Weighted clusters for a Kitaev–Heisenberg–Γ-type model on a three-coordinated tetragonal net, K = (1, 1, 1), J = −0.2, Γ = 0.2

Spins 1/2 with Pauli matrices σ = (X, Y, Z) sit on an infinite three-coordinated tetragonal net. Its 3D cell has eight sites (A1 to A8), and A8(1,0,0) is A8 shifted by (1,0,0) cells. Each cell's twelve bonds form three symmetry classes:
class 1, K₁ = 1: x-bonds A1–A2, A3–A4, A5–A8, A6–A7 (making dimers)
class 2, K₂ = 1: y-bonds A1–A8(1,0,0), A2–A5, A3–A6(0,0,−1), A4–A7(0,1,−1) (making dimers)
class 3, K₃ = 1: z-bonds A1–A3, A2–A4(−1,−1,0), A5–A6, A7–A8(1,−1,0) (making dimers)
H = Σ K σᵞᵢσᵞⱼ + J Σ σᵢ·σⱼ + Γ Σ (σᵅᵢσᵝⱼ + σᵝᵢσᵅⱼ) counts each bond once, with J = −0.2 and Γ = 0.2. Here γ is the bond's own axis, and α and β are the other two. Bound the ground-state energy per site, e.

Bounds are rounded outwards (lower ones down, upper ones up). Gaps and percentages come from the printed numbers.

Let k₁, k₂, k₃ be the means of ⟨σᵞσᵞ⟩ over each class, c₁, c₂, c₃ those of ⟨σ·σ⟩ over each class and g₁, g₂, g₃ those of ⟨σᵅσᵝ + σᵝσᵅ⟩ over each class. Then e = 0.5 k₁ + 0.5 k₂ + 0.5 k₃ − 0.1 c₁ − 0.1 c₂ − 0.1 c₃ + 0.1 g₁ + 0.1 g₂ + 0.1 g₃. One bond is diagonal in Bell states, with levels −0.4, −1.2, 0.4, 1.2. Term by term, e ≥ −(3/2) × 1.2 = −1.8000.

Any state bounds e from above. These repeat a unit along the given cell vectors, perhaps with commuting or disjoint gates on top, so that interval arithmetic can evaluate them on the infinite lattice.
optimized unit | repeated by | e ≤
16 unentangled spins | (1,0,0) (0,1,1) (0,1,−1) | −0.6626
16 spins with 24 commuting gates exp(−iθSᶻSᶻ), one a bond, in local axes | (1,0,0) (0,1,1) (0,1,−1) | −0.7909
two 12-site clusters | (2,1,0) (1,0,1) (0,1,1) | −0.7973
two 12-site clusters joined by six 4-site gates | (2,1,0) (1,0,1) (0,1,1) | −0.8718

For Anderson's cluster bound, spread one cell's total couplings, 4 for k₁, 4 for k₂, 4 for k₃, −0.8 for c₁, −0.8 for c₂, −0.8 for c₃, 0.8 for g₁, 0.8 for g₂ and 0.8 for g₃, over the matching terms in a cluster, to make an operator W. Averaged over its symmetry copies, ⟨W⟩ = 8e in the ground state, so e ≥ λ/8 for its lowest eigenvalue λ. The weights can be tuned, and other terms added with weights that cancel over equivalent places, since neither changes that average. These are four of 28 clusters tried with tuned weights, each the best trade-off of bound and simplicity in its size range, except III, picked as a weaker contrast:
I, a class-2 bond with its four neighbours: A1, A8(1,0,0), A3, A7(0,1,0), A2, A5(1,0,0)
II, A1 with its three neighbours and four further sites: A1, A8(1,0,0), A3, A2, A7(0,1,0), A6(0,0,−1), A5(1,0,0), A5
III, an octagon: A1, A2, A5, A6, A3(0,0,1), A4(0,0,1), A7(0,1,0), A8(1,0,0)
IV, a class-2 bond with its four neighbours and four further sites: A1, A8(1,0,0), A3, A7(0,1,0), A2, A5(1,0,0), A5, A2(1,0,0), A4(0,0,1), A6(0,0,−1)

The table has certified lower bounds on e, with the number of free weights in brackets. The gap is from a row's best bound to the best trial state's energy, relative to that energy's magnitude, 0.8718.
cluster | sites | bonds by class | equal weights | tuned weights | added pair terms | gap | seconds
I | 6 | 2+1+2 | −1.0264 | none free | −1.0157 (6) | 17% | <0.1
II | 8 | 2+3+2 | −1.0964 | −1.0034 (12) | −0.9810 (125) | 13% | 12
III | 8 | 2+4+2 | −1.2604 | none free | −1.2583 (3) | 44% | 0.1
IV | 10 | 2+5+2 | −1.0967 | −1.0004 (6) | not run | 15% | 2
On II, tuned weights close 41% of the gap from −1.0964 and added pair terms 10%. The 6 sites of I beat the 8 of III by 0.2426.

Number the sites of IV from 1 to 10. Each row's terms share its weight evenly.
for | terms | equal weight | mean in a ground state of that W | tuned weight
k₁ | 1–5, 2–6 | 4 | −0.630 | 4
k₂ | 1–2 | 0.8 | −0.234 | 3.4
k₂ | 3–10, 4–9 | 1.6 | −0.667 | 0.3
k₂ | 5–7, 6–8 | 1.6 | −0.667 | 0.3
k₃ | 1–3, 2–4 | 4 | −0.630 | 4
c₁ | 1–5, 2–6 | −0.8 | 0.554 | −0.8
c₂ | 1–2 | −0.16 | −0.028 | −0.6
c₂ | 3–10, 4–9 | −0.32 | 0.423 | −0.1
c₂ | 5–7, 6–8 | −0.32 | 0.423 | −0.1
c₃ | 1–3, 2–4 | −0.8 | 0.554 | −0.8
g₁ | 1–5, 2–6 | 0.8 | −0.124 | 0.8
g₂ | 1–2 | 0.16 | −0.070 | 0.6
g₂ | 3–10, 4–9 | 0.32 | −0.080 | 0.1
g₂ | 5–7, 6–8 | 0.32 | −0.080 | 0.1
g₃ | 1–3, 2–4 | 0.8 | −0.124 | 0.8
Equal weights let k₂ be −0.667 on 3–10 but −0.234 on the equivalent 1–2. Tuning gives these two terms the weights 0.15 and 3.4, and both means become −0.494 in a mixture of the tuned W's lowest states. With these rounded weights, interval Cholesky factorization proves W ≥ −8.0070, so e ≥ −1.0009. The table's −1.0004 comes from a separate certificate, with the weights tuned to seven decimals.

The best lower bound is the table's entry for II with added pair terms, whose certificate isn't printed. So −0.9810 ≤ e ≤ −0.8718, which is 0.2092 to 0.3184 below the unentangled state's −0.6626. Diagonalizing 16 sites with periods (1,0,0) (0,1,1) (0,1,−1) gives an uncertified −0.9115.
uncertified mean | optimum of cluster II | best trial state | difference × coefficient in e
k₁ | −0.5744 | −0.4031 | 0.0857
k₂ | −0.4972 | −0.6386 | −0.0707
k₃ | −0.5742 | −0.4038 | 0.0852
c₁ | 0.5207 | 0.6947 | −0.0174
c₂ | 0.3825 | −0.0766 | 0.0459
c₃ | 0.5212 | 0.6937 | −0.0173
g₁ | −0.0365 | −0.0669 | −0.0030
g₂ | −0.0833 | −0.0457 | 0.0038
g₃ | −0.0365 | −0.0667 | −0.0030
The last column adds up to 0.1092, which is cluster II's gap.

Retuning cluster II, without added terms, at other values of Γ gives these bounds, beside some of its uncertified means:
Γ | e ≥ | g₁ | g₂ | g₃
−0.4 | −1.0514 | 0.21 | 0.29 | 0.21
−0.2 | −1.0010 | 0.08 | 0.14 | 0.08
0 | −0.9862 | 0.00 | −0.0001 | 0.0002
0.4 | −1.0806 | −0.33 | −0.41 | −0.33
0.6 | −1.2064 | −0.45 | −0.54 | −0.45
1 | −1.5578 | −0.69 | −0.65 | −0.69
Used as a trial state at another Γ, the original ground state has energy e + (0.5 g₁ + 0.5 g₂ + 0.5 g₃)(Γ − 0.2), which can't be below that row's bound. Since e ≤ −0.8718, Γ = 0.6 gives 0.5 g₁ + 0.5 g₂ + 0.5 g₃ ≥ (−1.2064 + 0.8718)/0.4 ≥ −0.837 and Γ = −0.4 gives 0.5 g₁ + 0.5 g₂ + 0.5 g₃ ≤ (−1.0514 + 0.8718)/(−0.6) ≤ 0.300.